Power iteration with two-sided bounds for two electrons on an open chain of four sites

The bonds ⟨ij⟩ are 1–2, 2–3, 3–4. An up and a down electron hop with amplitude −t, and have energy U on the same site and V on bonded sites. Enclose the lowest eigenvalue E₀ for
  (a) t = 1; U = −2; V = −4
  (b) t = 1 on 2–3 and 3 elsewhere; U = 8; V = 1
  (c) t = 1; U = 4; V = 0
  (d) t = 2; U = 3; V = 3

Bounds are rounded outwards (lower ones down, upper ones up). Percentages come from the rounded numbers as printed.

(a) Let ψ depend on the particles' sites, in the order named. No off-diagonal element is positive, so by Perron–Frobenius some ground state is nonnegative and has every symmetry. Up to the site permutation (1 4)(2 3), and exchanging the electrons, the amplitudes (with their weights) are ψ₁ on [1,1] (2), ψ₂ on [1,2] (4), ψ₃ on [1,3] (4), ψ₄ on [1,4] (2), ψ₅ on [2,2] (2), ψ₆ on [2,3] (2). The weight w counts the configurations that share an amplitude. H is symmetric for the squared norm Σ wψ², and ⟨H⟩ = Σ wψ(Hψ)/Σ wψ². On the amplitudes, H acts as
  (Hψ)₁ = −2ψ₁ − 2ψ₂
  (Hψ)₂ = −ψ₁ − 4ψ₂ − ψ₃ − ψ₅
  (Hψ)₃ = −ψ₂ − ψ₄ − ψ₆
  (Hψ)₄ = −2ψ₃
  (Hψ)₅ = −2ψ₂ − 2ψ₅ − 2ψ₆
  (Hψ)₆ = −2ψ₃ − 2ψ₅ − 4ψ₆

For any positive ψ, E₀ lies between the least and the greatest ratio Hψ/ψ (Collatz–Wielandt), taken entry by entry. A well-chosen constant minus H amplifies the ground state. Apply −H repeatedly, removing common factors. Each row gives valid bounds, rounded outwards, with the first entry that sets each, and the best are kept:
ψ | Hψ | least ratio | greatest ratio
(1, 1, 1, 1, 1, 1) | (−4, −7, −3, −2, −6, −8) | −8.0000 (ψ₆) | −2.0000 (ψ₄)
(4, 7, 3, 2, 6, 8) | (−22, −41, −17, −6, −42, −50) | −7.0000 (ψ₅) | −3.0000 (ψ₄)
(22, 41, 17, 6, 42, 50) | (−126, −245, −97, −34, −266, −318) | −6.3600 (ψ₆) | −5.6666 (ψ₄)
(126, 245, 97, 34, 266, 318) | (−742, −1469, −597, −194, −1658, −1998) | −6.2831 (ψ₆) | −5.7058 (ψ₄)
The last ψ has ⟨H⟩ = −4024216/655560 ≤ −6.1385.

Hence −6.2831 ≤ E₀ ≤ −6.1385, a gap of 6.8% of the trial energy's depth below the best unsymmetrized configuration (at −4). Numerically (uncertified) E₀ ≈ −6.1498, so the lower bound has 92% of the slack.

(b) Now
  (Hψ)₁ = 8ψ₁ − 6ψ₂
  (Hψ)₂ = −3ψ₁ + ψ₂ − ψ₃ − 3ψ₅
  (Hψ)₃ = −ψ₂ − 3ψ₄ − 3ψ₆
  (Hψ)₄ = −6ψ₃
  (Hψ)₅ = −6ψ₂ + 8ψ₅ − 2ψ₆
  (Hψ)₆ = −6ψ₃ − 2ψ₅ + ψ₆

Apply 6 − H repeatedly:
ψ | Hψ | least ratio | greatest ratio
(1, 1, 1, 1, 1, 1) | (2, −6, −7, −6, 0, −7) | −7.0000 (ψ₃) | 2.0000 (ψ₁)
(4, 12, 13, 12, 6, 13) | (−40, −31, −87, −78, −50, −77) | −10.0000 (ψ₁) | −2.5833 (ψ₂)
(64, 103, 165, 150, 86, 155) | (−106, −512, −1018, −990, −240, −1007) | −6.6000 (ψ₄) | −1.6562 (ψ₁)
The last ψ has ⟨H⟩ = (−13568 − 210944 − 671880 − 297000 − 41280 − 312170)/(8192 + 42436 + 108900 + 45000 + 14792 + 48050) ≤ −5.7853.

Hence −6.6 ≤ E₀ ≤ −5.7853, a gap of 14% of the trial energy's depth below the best unsymmetrized configuration (at 0). Numerically E₀ ≈ −6.0571, so the lower bound has 67% of the slack.

(c) Now
  (Hψ)₁ = 4ψ₁ − 2ψ₂
  (Hψ)₂ = −ψ₁ − ψ₃ − ψ₅
  (Hψ)₃ = −ψ₂ − ψ₄ − ψ₆
  (Hψ)₄ = −2ψ₃
  (Hψ)₅ = −2ψ₂ + 4ψ₅ − 2ψ₆
  (Hψ)₆ = −2ψ₃ − 2ψ₅

Apply 4 − H repeatedly:
ψ | Hψ | least ratio | greatest ratio
(1, 1, 1, 1, 1, 1) | (2, −3, −3, −2, 0, −4) | −4.0000 (ψ₆) | 2.0000 (ψ₁)
(2, 7, 7, 6, 4, 8) | (−6, −13, −21, −14, −14, −22) | −3.5000 (ψ₅) | −1.8571 (ψ₂)
(14, 41, 49, 38, 30, 54) | (−26, −93, −133, −98, −70, −158) | −2.9260 (ψ₆) | −1.8571 (ψ₁)
(82, 257, 329, 250, 190, 374) | (−186, −601, −881, −658, −502, −1038) | −2.7755 (ψ₆) | −2.2682 (ψ₁)
The last ψ has ⟨H⟩ = −3103912/1187560 ≤ −2.6136.

Hence −2.7755 ≤ E₀ ≤ −2.6136, a gap of 6.2% of the trial energy's depth below the best unsymmetrized configuration (at 0). Numerically E₀ ≈ −2.6249, so the lower bound has 93% of the slack.

(d) Now
  (Hψ)₁ = 3ψ₁ − 4ψ₂
  (Hψ)₂ = −2ψ₁ + 3ψ₂ − 2ψ₃ − 2ψ₅
  (Hψ)₃ = −2ψ₂ − 2ψ₄ − 2ψ₆
  (Hψ)₄ = −4ψ₃
  (Hψ)₅ = −4ψ₂ + 3ψ₅ − 4ψ₆
  (Hψ)₆ = −4ψ₃ − 4ψ₅ + 3ψ₆

Apply 3 − H repeatedly:
ψ | Hψ | least ratio | greatest ratio
(1, 1, 1, 1, 1, 1) | (−1, −3, −6, −4, −5, −5) | −6.0000 (ψ₃) | −1.0000 (ψ₁)
(4, 6, 9, 7, 8, 8) | (−12, −24, −42, −36, −32, −44) | −5.5000 (ψ₆) | −3.0000 (ψ₁)
(24, 42, 69, 57, 56, 68) | (−96, −172, −334, −276, −272, −296) | −4.8572 (ψ₅) | −4.0000 (ψ₁)
(168, 298, 541, 447, 440, 500) | (−688, −1404, −2490, −2164, −1872, −2424) | −4.8480 (ψ₆) | −4.0952 (ψ₁)
The last ψ has ⟨H⟩ = −13299072/2869206 ≤ −4.6351.

Hence −4.848 ≤ E₀ ≤ −4.6351, a gap of 4.6% of the trial energy's depth below the best unsymmetrized configuration (at 0). Numerically E₀ ≈ −4.6403, so the lower bound has 98% of the slack.